Building a superpotential for the attractive Hellmann potential in two dimensions, one function at a time

In the continuum in two dimensions, H = −½∇² + V(r) in atomic units, with V(r) = −(1 + 0.5e^(−0.2r))/r. Bound the lowest level E with m = 0 and with |m| = 1 by factorizing H. Errors are relative to the binding energy.

Bounds are rounded outwards (lower ones down, upper ones up). Errors come from the printed numbers, unless stated otherwise.

For m = 0 and any φ(r), let A = d/dr − 1/(2r) + φ. On reduced radial functions H = ½A†A + L, where L = V + ½(φ′ + φ/r − φ²), so E ≥ inf L (Barta), as A†A ≥ 0. If the solution of Au = 0 has a finite norm and energy, it gives the upper bound ⟨L⟩. Maximizing inf L is a convex problem. Of 27 candidate terms, each step adds the one that does best and can be rounded and proved in interval arithmetic, with near ties going to the shorter formula. A few of the others, picked by rank, are compared with it, using unrounded and uncertified optima. The tables give each step's bounds, L at a few radii, and the time to round and prove the lower bound. Errors are measured from the middle of the node count's interval.

1. Alone, a constant leaves an error of 2.2%. Using 1/(1 + r) instead would make it 14 times as large, and using e^(−r) instead would make it 15 times as large. With φ = 3, L = 0.5/r − 4.5 − 0.5e^(−0.2r)/r ≥ −4.5, tightest at r = ∞. Here u = √r exp(−3r).
2. Adding 1/(1 + r) removes 88% of the error. That gain would be 98% as large with e^(−r), under 1% with r/(1 + r²) and under 1% with 1/r. With φ = 2.971 + 0.033/(1 + r), L = 0.4855/r − 4.4134205 − 0.5e^(−0.2r)/r + 0.0165/(r(1 + r)) − 0.098043/(1 + r) − 0.0170445/(1 + r)² ≥ −4.415, tightest at r ≈ 0.14 and ∞. Here u = √r (1 + r)^(−0.033) exp(−2.971r).
3. Adding r e^(−r) removes 96% of the error. That gain would be 99% as large with e^(−2r), 92% with r/√(0.25 + r²) and under 1% with 1/√r. With φ = 2.9677 + 0.03231/(1 + r) + 0.0284r e^(−r), L = 0.48385/r − 4.403621645 − 0.5e^(−0.2r)/r + 0.016155/(r(1 + r)) − 0.095886387/(1 + r) − 0.01667696805/(1 + r)² + 0.0284e^(−r) − 0.09848268r e^(−r) − 0.000917604r e^(−r)/(1 + r) − 0.00040328r²e^(−2r) ≥ −4.40365, tightest at r ≈ 0.35 and ∞.
4. Adding r e^(−4r²) removes 61% of the error. That gain would be 78% as large with r/(0.25 + r²). With φ = 2.9676 + 0.03241/(1 + r) + 0.031r e^(−r) − 0.00214r e^(−4r²), φ′ = −0.03241/(1 + r)² + 0.031(1 − r)e^(−r) + 0.00214(8r² − 1)e^(−4r²) and L ≥ −4.40339, tightest at r ≈ 0.070 and 0.55.

A validated node count gives −4.40322661 < E < −4.40322660.
step | lower | error | upper | error | L(0.02) | L(0.11) | L(0.28) | L(0.56) | L(1) | time
1 | −4.5 | 2.2% | −4.40322580 | 0.000018% | −4.400 | −4.401 | −4.403 | −4.405 | −4.409 | 5 ms
2 | −4.415 | 0.27% | −4.4032182 | 0.00019% | −4.342 | −4.413 | −4.409 | −4.396 | −4.382 | 40 ms
3 | −4.40365 | 0.0096% | −4.40322630 | 6.9×10⁻⁶% | −4.40356 | −4.40349 | −4.40361 | −4.40319 | −4.39918 | 80 ms
4 | −4.40339 | 0.0037% | −4.40322647 | 3.1×10⁻⁶% | −4.40328 | −4.40338 | −4.40333 | −4.40338 | −4.40122 | 0.1 s

Refitting without one term multiplies the final unrounded error by 150 (a constant), 620 (1/(1 + r)), 22 (r e^(−r)) and 2.6 (r e^(−4r²)).

For |m| = 1, L = V + ½(φ′ + 3φ/r − φ²).

1. Alone, 1/(5 + r) leaves an error of 18%. Using a constant instead would make it 1.1 times as large, and using e^(−0.2r) instead would make it 1.3 times as large. With φ = 6.4/(5 + r), L = −1/r − 0.5e^(−0.2r)/r + 9.6/(r(5 + r)) − 23.68/(5 + r)² ≥ −0.491, tightest at r ≈ 1.4. Here u = r^(3/2) (5 + r)^(−6.4).
2. Adding a constant removes 97% of the error. That gain would be 98% as large with r/(25 + r²). With φ = 0.48/(5 + r) + 0.915, L = 0.3725/r − 0.4186125 − 0.5e^(−0.2r)/r + 0.72/(r(5 + r)) − 0.4392/(5 + r) − 0.3552/(5 + r)² ≥ −0.4195, tightest at r ≈ 1.4. Here u = r^(3/2) (5 + r)^(−0.48) exp(−0.915r).
3. Adding e^(−0.5r) removes 99% of the error. That gain would be 97% as large with r e^(−0.2r). With φ = 0.598/(5 + r) + 0.91023 − 0.02966e^(−0.5r), L = 0.365345/r − 0.41425932645 − 0.5e^(−0.2r)/r + 0.897/(r(5 + r)) − 0.54431754/(5 + r) − 0.04449e^(−0.5r)/r + 0.0344124218e^(−0.5r) − 0.477802/(5 + r)² + 0.01773668e^(−0.5r)/(5 + r) − 0.0004398578e^(−r) ≥ −0.417261, tightest at r ≈ 0.71, 2.2 and 25.

A validated node count gives −0.417234915 < E < −0.417234913.
step | lower | error | upper | error | L(0.3) | L(1) | L(1.9) | L(3.1) | L(6) | time
1 | −0.491 | 18% | −0.400 | 4.1% | 0.292 | −0.467 | −0.471 | −0.388 | −0.242 | 10 ms
2 | −0.4195 | 0.54% | −0.4172304 | 0.0011% | −0.3892 | −0.4185 | −0.4187 | −0.4162 | −0.4136 | 20 ms
3 | −0.417261 | 0.0063% | −0.4172349066 | 1.8×10⁻⁶% | −0.417080 | −0.417253 | −0.417256 | −0.417228 | −0.416886 | 80 ms

At step 3 the dual optimum (uncertified), the lowest-energy distribution that these terms can't rule out, puts probabilities 0.212, 0.776 and 0.012 at r ≈ 0.685, 2.24 and 24.3. Its ⟨r⟩ ≈ 2.18 and ⟨V⟩ ≈ −0.902 compare with the true 2.04 and −0.902.

These factorizations alone put the excitation energy between 3.98596 and 3.98616.